Keeping one direction of a positive remainder for a linear rotor in an axial field

(a) A linear rotor has H = L² + V with V = 2 cos θ + 2 cos²θ, in units of its rotational constant. E₀ is its lowest energy. Compare V with a solvable potential, then improve that bound by the Cauchy–Schwarz inequality.
(b) As in (a), with V = 4 cos θ + 2 cos²θ.

Bounds are rounded outwards (lower ones down, upper ones up). Percentages come from the rounded numbers as printed.

(a) The ground state has no node, so work among functions of θ alone. Here ∇²ψ = ψ″ + ψ′ cot θ, with weight sin θ. With c = cos θ ∈ [−1, 1], V = 2c² + 2c.

Without V, H₀ has the levels n(n + 1), with φ = 1 at energy e₀ = 0 and a gap Δ = 2 above it. The remainder P = V + 1/2 is nonnegative,
  V + 1/2 = 2c² + 2c + 1/2 = 2(c + 1/2)² ≥ 0
and dropping it gives E₀ ≥ −1/2.

Keep instead P ≥ |Pφ⟩⟨Pφ|/⟨P⟩ and H₀ ≥ e₀ + Δ(1 − |φ⟩⟨φ|). Their sum exceeds e₀ by at least the lower eigenvalue δ of a 2 × 2 matrix on the span of φ and Pφ, with trace Δ + ⟨P²⟩/⟨P⟩ and determinant Δ⟨P⟩. Averaging over the normalized measure, ⟨cⁿ⁺²⟩/⟨cⁿ⟩ = (n + 1)/(n + 3) and odd moments vanish, so ⟨c²⟩ = 1/3 and ⟨c⁴⟩ = 1/5. Then
  ⟨P⟩ = ⟨2c² + 2c + 1/2⟩ = 2/3 + 1/2 = 7/6
  ⟨P²⟩ = ⟨4c⁴ + 8c³ + 6c² + 2c + 1/4⟩ = 4/5 + 2 + 1/4 = 61/20
  trace = 2 + (61/20)/(7/6) = 323/70 and determinant = 7/3
so E₀ ≥ −1/2 + δ = −1/2 + 323/140 − √((323/140)² − 7/3) > 0.078. From above, φ itself gives E₀ ≤ −1/2 + 7/6 = 2/3 < 0.667.

Take ψ = 1 − 2c/3 − c²/3, so that ψ′ = (2c/3 + 2/3) sin θ. With ⟨c⁶⟩ = 1/7 as well,
  norm = ⟨c⁴/9 + 4c³/9 − 2c²/9 − 4c/3 + 1⟩ = 1/45 − 2/27 + 1 = 128/135
  kinetic = ⟨−4c⁴/9 − 8c³/9 + 8c/9 + 4/9⟩ = −4/45 + 4/9 = 16/45
  potential = ⟨2c⁶/9 + 10c⁵/9 + 4c⁴/9 − 28c³/9 − 2c²/3 + 2c⟩ = 2/63 + 4/45 − 2/9 = −32/315
and E₀ ≤ (16/45 − 32/315)/(128/135) = 15/56 < 0.268.

So 0.078 ≤ E₀ ≤ 0.268, a gap of 27% of the zero-point energy (0.711). Numerically (uncertified) E₀ ≈ 0.2105. On the same scale the lower bounds −0.500 and 0.078 miss it by 100% and 19%, and the upper bounds 0.667 and 0.268 by 64% and 8.1%. The projection recovers 81% of what dropping P lost.

(b) With c = cos θ ∈ [−1, 1], V = 2c² + 4c.

Without V, H₀ has the levels n(n + 1), with φ = 1 at energy e₀ = 0 and a gap Δ = 2 above it. The remainder P = V + 2 is nonnegative,
  V + 2 = 2c² + 4c + 2 = 2(c + 1)² ≥ 0
and dropping it gives E₀ ≥ −2.

Averaging over the normalized measure, ⟨cⁿ⁺²⟩/⟨cⁿ⟩ = (n + 1)/(n + 3) and odd moments vanish, so ⟨c²⟩ = 1/3 and ⟨c⁴⟩ = 1/5. Then
  ⟨P⟩ = ⟨2c² + 4c + 2⟩ = 2/3 + 2 = 8/3
  ⟨P²⟩ = ⟨4c⁴ + 16c³ + 24c² + 16c + 4⟩ = 4/5 + 8 + 4 = 64/5
  trace = 2 + (64/5)/(8/3) = 34/5 and determinant = 16/3
so E₀ ≥ −2 + δ = −2 + 17/5 − √((17/5)² − 16/3) = 7/5 − √1401/15 > −1.10. From above, φ itself gives E₀ ≤ −2 + 8/3 = 2/3 < 0.67.

Take ψ = 1 − 2c + c², so that ψ′ = (2 − 2c) sin θ. With ⟨c⁶⟩ = 1/7 as well,
  norm = ⟨c⁴ − 4c³ + 6c² − 4c + 1⟩ = 1/5 + 2 + 1 = 16/5
  kinetic = ⟨−4c⁴ + 8c³ − 8c + 4⟩ = −4/5 + 4 = 16/5
  potential = ⟨2c⁶ − 4c⁵ − 4c⁴ + 16c³ − 14c² + 4c⟩ = 2/7 − 4/5 − 14/3 = −544/105
and E₀ ≤ (16/5 − 544/105)/(16/5) = −13/21 < −0.61.

So −1.10 ≤ E₀ ≤ −0.61, a gap of 39% of the zero-point energy (1.26). Numerically (uncertified) E₀ ≈ −0.744. On the same scale the lower bounds −2.00 and −1.10 miss it by 100% and 28%, and the upper bounds 0.67 and −0.61 by 112% and 11%. The projection recovers 72% of what dropping P lost. Temple's inequality can't use this φ and this gap, because ⟨P⟩ ≥ Δ.